Casimir bounds for spins 3/2 on an 8-site fragment of the triangular lattice

All 8 sites have spin s = 3/2. H = Σ J Sᵢ·Sⱼ over 12 bonds:
J = 1 on 1–2, 1–4, 1–5, 2–5, 2–6, 3–4, 3–7, 3–8, 4–5, 4–8, 5–6, 7–8
Bound E₀, the lowest of its 65,536 energies, by splitting H into solvable pieces.

Bounds are rounded outwards (lower ones down, upper ones up). Gaps, the slack and its shares come from the printed numbers.

If H is a sum of pieces, E₀ is at least the sum of their lowest eigenvalues. S(A) sums the spins on the sites A, so S(A)² = Σ s(s+1) + 2Σ Sᵢ·Sⱼ. Two such spins of sizes a and b, coupled to c (written a ⊗ b → c), have S(A)·S(B) = [c(c+1) − a(a+1) − b(b+1)]/2. Images are under (3 8).

Minimizing each bond, E₀ ≥ −12×(3/2)×(3/2 + 1) = −45. That would need S₄·S(1,3,5,8) = −4×3.75 = −15, below its minimum −10.5.

A star is a site with some of its neighbours. A linear program shares the couplings among stars:
  0.5 S₄·S(1,3,5,8) ≥ −0.5×(3/2)×(6 + 1) = −5.25
  0.5 S₅·S(1,2,4,6) ≥ −0.5×(3/2)×(6 + 1) = −5.25
  0.5 S₁·S(2,4,5) ≥ −0.5×(3/2)×(9/2 + 1) = −4.125
  0.5 S₂·S(1,5,6) ≥ −0.5×(3/2)×(9/2 + 1) = −4.125
  0.5 S₃·S(4,7,8) ≥ −0.5×(3/2)×(9/2 + 1) = −4.125; likewise S₈·S(3,4,7)
  0.5 S₆·S(2,5) ≥ −0.5×(3/2)×(3 + 1) = −3
  0.5 S₇·S(3,8) ≥ −0.5×(3/2)×(3 + 1) = −3
Pairs in several pieces get their full J: 2×0.5 = 1 on 1–2, 1–4, 1–5, 2–5, 2–6, 3–4, 3–7, 3–8, 4–5, 5–6 (and pairs equivalent by symmetry). So E₀ ≥ −5.25 − 5.25 − 4.125 − 4.125 − 2×4.125 − 3 − 3 = −33. No weights do better: ⟨Sᵢ·Sⱼ⟩ = −3 on 1–2, 1–4, 2–6, 3–7, 3–8, 4–5, 5–6, 7–8; −2.25 on 1–5, 2–5, 3–4, 4–8 obeys all such inequalities at this energy. But it makes S(3,7,8)² = 11.25 + 2×(−3×3) = −6.75, below its minimum 0.75.

Adding triangles:
  0.5 S(1,4,5)² ≥ 0.5×(1/2)×(3/2) = 0.375
  0.5 S(2,5,6)² ≥ 0.5×(1/2)×(3/2) = 0.375
  0.5 S(3,4,8)² ≥ 0.5×(1/2)×(3/2) = 0.375
  S₇·S(3,8) ≥ −(3/2)×(3 + 1) = −6
  S₁·S₂ ≥ −(3/2)×(3/2 + 1) = −3.75
Subtract the squares' s(s+1) terms, 4.5×3.75 = 16.875. So E₀ ≥ 0.375 + 0.375 + 0.375 − 6 − 3.75 − 16.875 = −25.5. Bicliques such as S(1,5)·S(2,4) gain nothing.

S(A)², S(B)² and S(A)·S(B) commute, so mixed pieces are solvable too, bonded or not:
  S₄·S(1,3,5,8) + (1/6) S(1,3,5,8)² is least at 3/2 ⊗ 4 → 5/2: (−15/2) + (1/6)×20 = −25/6
  −(1/3) S(1,5)·S(3,8) + (1/6) S(1,5)² + (1/12) S(3,8)² is least at 3 ⊗ 3 → 6: −(1/3)×9 + (1/6)×12 + (1/12)×12 = 0
  S₂·S(1,5,6) + (3/10) S(1,5,6)² is least at 3/2 ⊗ 5/2 → 1: (−21/4) + (3/10)×(35/4) = −21/8
  −(4/15) S₁·S(5,6) + (1/5) S(5,6)² is least at 3/2 ⊗ 1 → 5/2: −(4/15)×(3/2) + (1/5)×2 = 0
  S₇·S(3,8) + (1/4) S(3,8)² is least at 3/2 ⊗ 3 → 3/2: (−6) + (1/4)×12 = −3
  −(1/3) S₁·S₆ ≥ −(1/3)×(3/2)×(3/2) = −3/4
Pairs in several pieces get their full J: 1/3 − 1/3 = 0 on 1–3, 3–5; 3/5 + 2×1/3 − 4/15 = 1 on 1–5; 3/5 − 4/15 − 1/3 = 0 on 1–6; 1/2 + 1/3 + 1/6 = 1 on 3–8; 3/5 + 2/5 = 1 on 5–6. Subtract the squares' s(s+1) terms, (89/30)×(15/4) = 89/8. So E₀ ≥ −25/6 − 21/8 − 3 − 3/4 − 89/8 = −65/3.

Any state's mean energy bounds E₀ from above. A collinear state with 2, 4, 7 down frustrates 1–5, 3–8, 5–6 and gives −9×2.25 + 3×2.25 = −13.5. In a coupled state Sᵢ acts as gᵢS(A) (projection theorem), with g = 1 at first. Joining A to B adds the energy K times the product S(A)·S(B), where K = Σ J gᵢgⱼ over the bonds between them:
  Align S(1,6) to 3: g = 1/2.
  Align S(2,5) to 3: g = 1/2, inner bonds 1×2.25 = 2.25.
  Align S(3,8) to 3: g = 1/2, inner bonds 1×2.25 = 2.25.
  Align S(4,7) to 3: g = 1/2.
  S(3,8) with S(4,7), 3 ⊗ 3 → 0: product (0 − 12 − 12)/2 = −12, K = 4×1×(1/2)×(1/2) = 1, energy −12.
  S(1,6) with S(2,5), 3 ⊗ 3 → 0: product (0 − 12 − 12)/2 = −12, K = 4×1×(1/2)×(1/2) = 1, energy −12.
So E₀ ≤ 2×2.25 − 2×12 = −19.5, with S = 0.

method | certified E₀ | relative gap to −20.469
12 bonds | ≥ −45.000 | 120%
+ 40 stars | ≥ −33.000 | 61%
+ 5 triangles | ≥ −25.500 | 25%
+ 3 bicliques | ≥ −25.500 | 25%
6 pieces as above | ≥ −21.667 | 5.9%
best mixed pieces found (0.2 s) | ≥ −21.532 | 5.2%
SDP, ⟨O†O⟩ ≥ 0 for O linear in the spins (22 moments, <0.1 s) | ≥ −25.742 | 26%
SDP, O quadratic (296 moments, 0.1 s) | ≥ −20.827 | 1.7%
collinear | ≤ −13.500 | 34%
coupled | ≤ −19.500 | 4.7%
matrix-product state (36 multiplets kept, S = 1, 0.9 s) | ≤ −20.469 | 0

Uncertified ⟨Sᵢ·Sⱼ⟩, averaged over images, in the matrix-product state (coupled state in brackets): −2.92 (−3.00) on 1–2, −1.56 (0.00) on 1–4, −0.84 (−3.00) on 1–5, 0.07 (2.25) on 2–5, −2.21 (−3.00) on 2–6, −2.69 (−3.00) on 3–4, −2.97 (−3.00) on 3–7, 2.25 (2.25) on 3–8, −1.56 (0.00) on 4–5, −2.38 (−3.00) on 5–6. The last split's slack, −20.469 + 21.667 = 1.198, divides among its pieces by how far their means in that state (from unrounded correlations) exceed their minima:
piece | mean | minimum | share with images
−(1/3) S(1,5)·S(3,8) + (1/6) S(1,5)² + (1/12) S(3,8)² | 0.40 | 0 | 33%
−(4/15) S₁·S(5,6) + 0.2 S(5,6)² | 0.266 | 0 | 22%
S₄·S(1,3,5,8) + (1/6) S(1,3,5,8)² | −3.966 | −25/6 | 17%
S₂·S(1,5,6) + 0.3 S(1,5,6)² | −2.484 | −2.625 | 12%
−(1/3) S₁·S₆ | −0.63 | −0.75 | 10%
S₇·S(3,8) + 0.25 S(3,8)² | −2.930 | −3 | 6%